The S–H midpoint density in SH₂Cl⁺ from energy bounds alone

SH₂Cl⁺ has the mirror plane yz, with z pointing from S to Cl and the SH₂ bisector tilted by ω from −z towards +y. It has S–H = 1.37 Å, S–Cl = 2.03 Å, ∠HSH = 94° and ω = 76°. Ĥ is the Coulomb Hamiltonian of 12 electrons (22 more are frozen) in 9 orbitals: 10a′² 3a″² 11a′² 12a′² 4a″² 13a′² of Hartree–Fock (RHF) in cc-pVDZ, and the 3 virtual combinations closest to the STO-3G space. Its rounded integrals define a finite-basis problem, not the continuum one. Energies are in mEh, with totals counted from E(RHF) = −857.863 Eh. The Fock levels are 10a′ −1249, 3a″ −918 (52% on S), 11a′ −873 (50% on S), 12a′ −801 (57% on S), 4a″ −718 (94% on Cl), 13a′ −698 (77% on Cl), 14a′ −112 (51% on S), 5a″ 46 (53% on H) and 15a′ 113 (58% on H). Percentages are uncertified weights of orbitals on sets of like atoms and, below, of vectors in excitations i → a of the RHF determinant (only the largest are listed).

ψ is the lowest of 1292 ¹A′ states (in Cs), and A is the S–H midpoint density, the density of all electrons halfway between those nuclei, averaged over the 2 such bonds (in a₀⁻³). Operators are projected on these states. Enclose ⟨A⟩ in ψ from the concavity of the lowest energy of Ĥ + λA, using a sharp floor under the second level and these trial states, found anew at each λ in fixed orbitals: configuration interaction truncated by excitation rank. Bounds are rounded outwards. Widths are taken from the printed bounds; other table entries, intermediate steps and diagnostics use unrounded values.

As exceptions, the worked example's bounds on ⟨A⟩, its δ, each λ* and ratios quoted in the text come from the printed numbers. The Ritz bound U is rounded up, and Temple's L down.

Shell by shell, RHF gives 0.03534 (frozen electrons) + 2×0.03084 (10a′) + 2×0.04455 (3a″) + 2×0.01412 (11a′) + 2×0.00017 (12a′) + 2×0.00395 (4a″) + 2×0.00236 (13a′) ≈ 0.2273. A's spectrum lies between A₋ = 0.035 and A₊ = 0.302. With ψ as a trial state, the lowest ¹A′ level of Ĥ + λ(A − 0.227) obeys E₀(λ) ≤ E₀(0) + λ(⟨A⟩ − 0.227). So ⟨A⟩ is enclosed by a Ritz bound U ≥ E₀(0) and Temple's L = E − σ²/(β − E) ≤ E₀(±λ), where E and σ are a trial state's mean energy and spread. β is the second level (at λ = 0, 88% 13a′ → 14a′) rounded down, and is proved by an untimed Cholesky factorization after lifting the lowest state. λ is in mEh per a₀⁻³.

CISDT (394 functions) has U = −50.9. At λ = 2000, L = −69.02 − 56.378²/(150 + 69.02) ≈ −83.6, so ⟨A⟩ ≥ 0.227 + (−83.6 + 50.9)/2000 ≈ 0.210. At λ = −2000, L = −60.67 − 50.752²/(184 + 60.67) ≈ −71.2, so ⟨A⟩ ≤ 0.227 + (−50.9 + 71.2)/2000 ≈ 0.238.
λ | E | σ | β | L | ⟨A⟩
−10000 | −306.9 | 40.8 | −33 | −313.0 | ≤ 0.254
−5000 | −119.7 | 36.9 | 140 | −125.0 | ≤ 0.242
−2000 | −60.7 | 50.8 | 184 | −71.2 | ≤ 0.238
−1000 | −52.5 | 54.6 | 186 | −65.1 | ≤ 0.242
−500 | −50.9 | 56.1 | 185 | −64.3 | ≤ 0.254
0 | −50.9 | 57.1 | 182 | −65.0 | –
500 | −52.7 | 57.7 | 177 | −67.3 | ≥ 0.194
1000 | −56.3 | 57.8 | 170 | −71.1 | ≥ 0.206
2000 | −69.0 | 56.4 | 150 | −83.6 | ≥ 0.210
5000 | −155.1 | 44.6 | 33 | −165.7 | ≥ 0.204
10000 | −482.6 | 84.1 | −418 | −592.0 | ≥ 0.172

Summed over excited states, the uncertified curvature −E₀″(0) is χ = 2×0.0123²/528 (45% 11a′ → 14a′) + 2×0.0263²/735 (36% 3a″ → 5a″) + 2×0.0160²/745 (18% 12a′ 4a″ → 14a′ 5a″) + 2×0.0259²/990 (32% 10a′ → 15a′) + … ≈ 6.89×10⁻⁶. If the uncertainty δ = U − L(0) = 14.1 and χ stayed constant, ±λ would give a width of 2δ/λ + χλ, which is least, 0.028, at λ* = √(28.2/(6.89×10⁻⁶)) ≈ 2000. Of the actual 0.028, rounding aside, about 52% comes from curvature, 43% from the errors of L and the rest from the error of U.

For each trial space, trying round λ in a range set by λ*, the excitation gap and A's spread, and with the width in units of 0.00224, the distance from RHF's 0.22732 to the uncertified true 0.22508:
trial | dimension | ms each | δ | λ* | best λ tried | lower | upper | width
RHF | 1 | <0.1 | 350 | 10000 | ±2000 | A₋ | A₊ | 120
CISD | 102 | 0.5 | 16 | 2200 | ±2000 | 0.203 | 0.242 | 17
CISDT | 394 | 5 | 14 | 2000 | ±2000 | 0.210 | 0.238 | 12
CISDTQ | 879 | 48 | 0.22 | 250 | ±200 | 0.2232 | 0.2269 | 1.7
CISDTQ5 | 1197 | 130 | 0.14 | 200 | ±200 | 0.2236 | 0.2265 | 1.3

From CISDT to CISDTQ5, δ shrinks 100-fold and the width 9.7-fold. The RHF value, 0.22732, is first excluded by CISDTQ, and CISDTQ5 proves that correlation in this space lowers ⟨A⟩ by 0.0008 to 0.0038 a₀⁻³. Of the uncertified shift, −0.00224, changes of occupation (chiefly 3a″ −0.025, 11a′ −0.026, 12a′ −0.023, 14a′ +0.041 and 5a″ +0.029) supply −0.00080. The other −0.00144 is off-diagonal, A_pq times the density matrix, with its largest terms from 11a′–15a′ (2×0.0188×(−0.0125) ≈ −0.00047), 10a′–15a′ (2×0.0277×0.00629 ≈ 0.00035) and 13a′–15a′ (2×0.00767×(−0.0217) ≈ −0.00033).

Varying S–Cl, with new orbitals but λ kept near its best value above, CISDTQ5 gives:
S–Cl | RHF value | β − U | δ | λ | lower | upper
1.80 Å | 0.2279 | 354 | 0.051 | ±100 | 0.2248 | 0.2267
2.03 Å | 0.2273 | 234 | 0.14 | ±200 | 0.2236 | 0.2265
2.40 Å | 0.2256 | 110 | 0.67 | ±500 | 0.2206 | 0.2265
2.70 Å | 0.2239 | 57 | 2.3 | ±1000 | 0.216 | 0.228
3.20 Å | 0.2208 | 17 | 15 | ±1000 | 0.200 | 0.237